Four neutrons in the 0g9/2 shell with a schematic force: bounds on the lowest I = 4 level

Four neutrons occupy one j = 9/2 orbit, a finite basis of 10 states. In MeV,
H = −n₀ − n₂ + 3 n₄ + 2 n₆,
where n_J counts the pairs of angular momentum J = 0, 2, …, 8. Bound E, the lowest of the three levels with total spin I = 4.

Bounds are rounded outwards (lower ones down, upper ones up). Gaps and percentages come from the printed numbers.

⟨H⟩ depends only on the mean n_J ≥ 0, so minimizing it under any conditions that every state obeys bounds E from below. There are 4·3/2 = 6 pairs, so E ≥ 6·(−1) = −6. Written as a sum over pairs, I² fixes X = 6 n₂ + 20 n₄ + 42 n₆ + 72 n₈ at I(I + 1) + 4·2·j(j + 1) = 20 + 198 = 218. These sum rules give −3.25, at n₂ = 107/33 and n₈ = 91/33.

The square of the rank-k multipole operator (k = 2, …, 9) can't be negative. Recoupled into pairs, it is G_k = 4 + 2 Σ R_k(J) n_J ≥ 0, with R_k(J) = −10{9/2 9/2 J; 9/2 9/2 k} (a 6j symbol). With v particles unpaired (the seniority), the quasi-spin Casimir gives n₀ = (4 − v)(8 − v)/20. The levels divide into 1 with v = 2 and 2 with v = 4, so n₀ ≤ 3/5.

Of these 9 inequalities the minimum violates one. Each step imposes the violated one that raises the bound most. Bounds come from the unrounded minima.
1. G₃ = 4 − (858 n₀ + 299 n₂ − 347 n₄ − 160 n₆ + 420 n₈)/429 is −95/99 there. Imposing G₃ ≥ 0 gives E ≥ −1.32, at n₂ ≈ 2.886, n₆ ≈ 0.7841 and n₈ ≈ 2.330.
Now all 9 hold. The linear program's multipliers give a certificate, in which no term after the first is negative in this sector. Using Σ n_J = 6,
H = −1522/1155 + (1061/385) n₀ + (68/105) n₄ + (351/175) G₃ + (137/5775) (X − 218) ≥ −1522/1155.
Leaving out one group at a time, the linear program falls to −3.25 without the odd-rank G_k, and can spare seniority or the even-rank G_k.

Trial states in this sector bound E from above. The one of seniority 2, with n_J ≈ 0.60, 0.68, 1.04, 2.40, 1.28, gives E ≤ 6.65. The best I = 4 vector in 13 determinants (6 ms), with n_J ≈ 0, 2.06, 1.00, 0.87, 2.07, gives E ≤ 2.68. (A state of greatest G₂ does as well, to two decimals.) The best vector's excess of 4.00 MeV over −1.32 comes from the certificate's terms (multiplier times value in the unrounded state), led by (351/175)·1.67 for G₃ (84%) and (68/105)·1.00 for n₄ (16%).

For O of the form a†a†a† (T1) or a†a†a (T2), the three-body terms of O†O + OO† ≥ 0 cancel, which leaves 22 matrix conditions on the n_J, of size ≤ 5. Step 1 violates eight, above all T2 at rank 15/2. That one implies 120 n₀ − 111 n₂ + 228 n₄ − 15 n₆ + 36 n₈ ≥ 0, where step 1 has −248, and this cut alone gives −0.46. With all 22, a minimum (uncertified) has n_J ≈ 0.00, 2.26, 0.86, 0.68, 2.20.
conditions | E ≥ | gap | time
sum rules | −3.25 | 165% | <1 ms
linear program | −1.32 | 111% | <1 ms
+ T1 | 0.62 | 57% | 20 ms
+ T2 | 1.68 | 28% | 40 ms
Gaps to the upper bound are shares of the 3.59 MeV of binding below 6.27, the mean energy of all states. So 1.68 ≤ E ≤ 2.68 MeV, with the lower bound from the T2 row, whose own certificate isn't printed.

Nearby spins have these numbers of levels, two lower bounds and upper bound.
I | levels | linear program | + T1, T2 | E ≤
0 | 2 | −1.77 | 2.96 | 3.11
2 | 2 | −1.65 | 2.04 | 3.36
3 | 1 | −1.51 | 1.72 | 11.77
4 | 3 | −1.32 | 1.68 | 2.68
5 | 1 | −1.09 | 1.62 | 7.46
6 | 3 | −0.80 | 1.84 | 3.05
7 | 1 | −0.47 | 2.17 | 4.90
8 | 2 | −0.09 | 2.54 | 4.02
The ground state lies at or below 2.68. Run on all 11 possible spins, listed or not, the linear program excludes none. Adding T1 and T2 leaves 2 ≤ I ≤ 8, the least bound among the rest being 2.96 at I = 9.